Γ₈⊗(e + t₂) Jahn–Teller model: second level of a sector

An electronic quartet is coupled to five degenerate vibrations aᵢ through Hermitian 4×4 matrices with ΓᵢΓₖ + ΓₖΓᵢ = 2δᵢₖ. Their number of quanta, N = Σaᵢ†aᵢ, has no cut-off, and in units of one quantum
H = N + 0.8ΣᵢΓᵢ(aᵢ + aᵢ†).
Enclose the second-lowest eigenvalue E among the states that H connects to a state of one quantum that ΣΓᵢaᵢ annihilates.

Bounds are rounded outwards (lower ones down, upper ones up). Gaps come from the printed numbers.

With A = ΣΓᵢaᵢ, anticommutation gives AA† + A†A = 2N + 5. So repeated A† generates a chain from N = 1, along which A†A takes the values 0, 7, 2, 9, 4, …. In this chain d(n) = ⟨n|H|n⟩ and β(n) = ⟨n−1|H|n⟩², counting sites from 0.
d(2j) = 2j + 1, β(2j) = 0.64(2j).
d(2j+1) = 2j + 2, β(2j+1) = 0.64(2j+7).
Thus d = 1, 2, 3, 4, 5, 6, 7, 8, … and β = 0, 4.48, 1.28, 5.76, 2.56, 7.04, 3.84, 8.32, ….

For any weight q > 0, a link can lower the energy by at most qψ(n)² + (β/q)ψ(n−1)², by a completed square. So H ≥ diag R, with R(n) = d(n) − q(n) − β(n+1)/q(n+1) and q(0) = 0. For the tail, q(2j) = 0.64(2j) and q(2j+1) = 0.32(2j+7) give
R(2j) = 2j + 1 − 0.64(2j) − 2 = 0.72j − 1,
R(2j+1) = 2j + 2 − 0.32(2j+7) − 1 = 1.36j − 1.24.
Beyond site 8, R(n) ≥ R(10) = 2.6 ≥ x = 0.685, so there the pivots of H − x, eliminated inwards by p(n) = d(n) − x − β(n+1)/p(n+1), are at least q(n). From q(9) = 4.8, rounding down:
p(8): 8.315 − 9.6/4.8 → 6.315
p(7): 7.315 − 5.12/6.315 → 6.504
p(6): 6.315 − 8.32/6.504 → 5.035
p(5): 5.315 − 3.84/5.035 → 4.552
p(4): 4.315 − 7.04/4.552 → 2.768
p(3): 3.315 − 2.56/2.768 → 2.39
p(2): 2.315 − 5.76/2.39 → −0.096
p(1): 1.315 + 1.28/0.096 → 14.648
p(0): 0.315 − 4.48/14.648 → 0.009
With one negative pivot, Sylvester's law of inertia allows at most one level below x, so E ≥ 0.685.

Cutting the chain after site 8 can only raise each level (Ritz). At x = 0.688, rounding up:
p(8): 8.312 → 8.312
p(7): 7.312 − 5.12/8.312 → 6.697
p(6): 6.312 − 8.32/6.697 → 5.07
p(5): 5.312 − 3.84/5.07 → 4.555
p(4): 4.312 − 7.04/4.555 → 2.767
p(3): 3.312 − 2.56/2.767 → 2.387
p(2): 2.312 − 5.76/2.387 → −0.101
p(1): 1.312 + 1.28/0.101 → 13.986
p(0): 0.312 − 4.48/13.986 → −0.008
Two are negative, so E < 0.688.

Likewise, with more digits and enough sites to converge, for levels 1 to 3:
level | uncoupled | lower | upper
1 | 1 | −0.8817 | −0.8816
2 | 2 | 0.6866 | 0.6867
3 | 3 | 2.2743 | 2.2744
Levels 1 and 2 stay at least 1.56 apart.

Levels 1 to 3 have the mean spacing D ≈ 1.58. Each row is a separate certificate, whose pivots keep more digits than the worked ones.
last site kept | lower (pivots) | upper (chain cut there) | gap/D | time
1 | −0.28 (tail) | 3.68 | 2.5 | 3 ms
2 | 0.12 (tail) | 2.50 | 1.5 | 3 ms
4 | 0.62 | 0.82 | 0.13 | 3 ms
7 | 0.6863 | 0.6875 | 7.6e-4 | 4 ms
9 | 0.686689 | 0.686704 | 9.5e-6 | 4 ms
12 | 0.686694116 | 0.686694129 | 8.2e-9 | 3 ms
(tail): set by the least R further out.

The uncertified eigenvector's largest weights are 36% on site 3, 35% on site 2 and 12% on site 0, with ⟨N⟩ ≈ 3.50.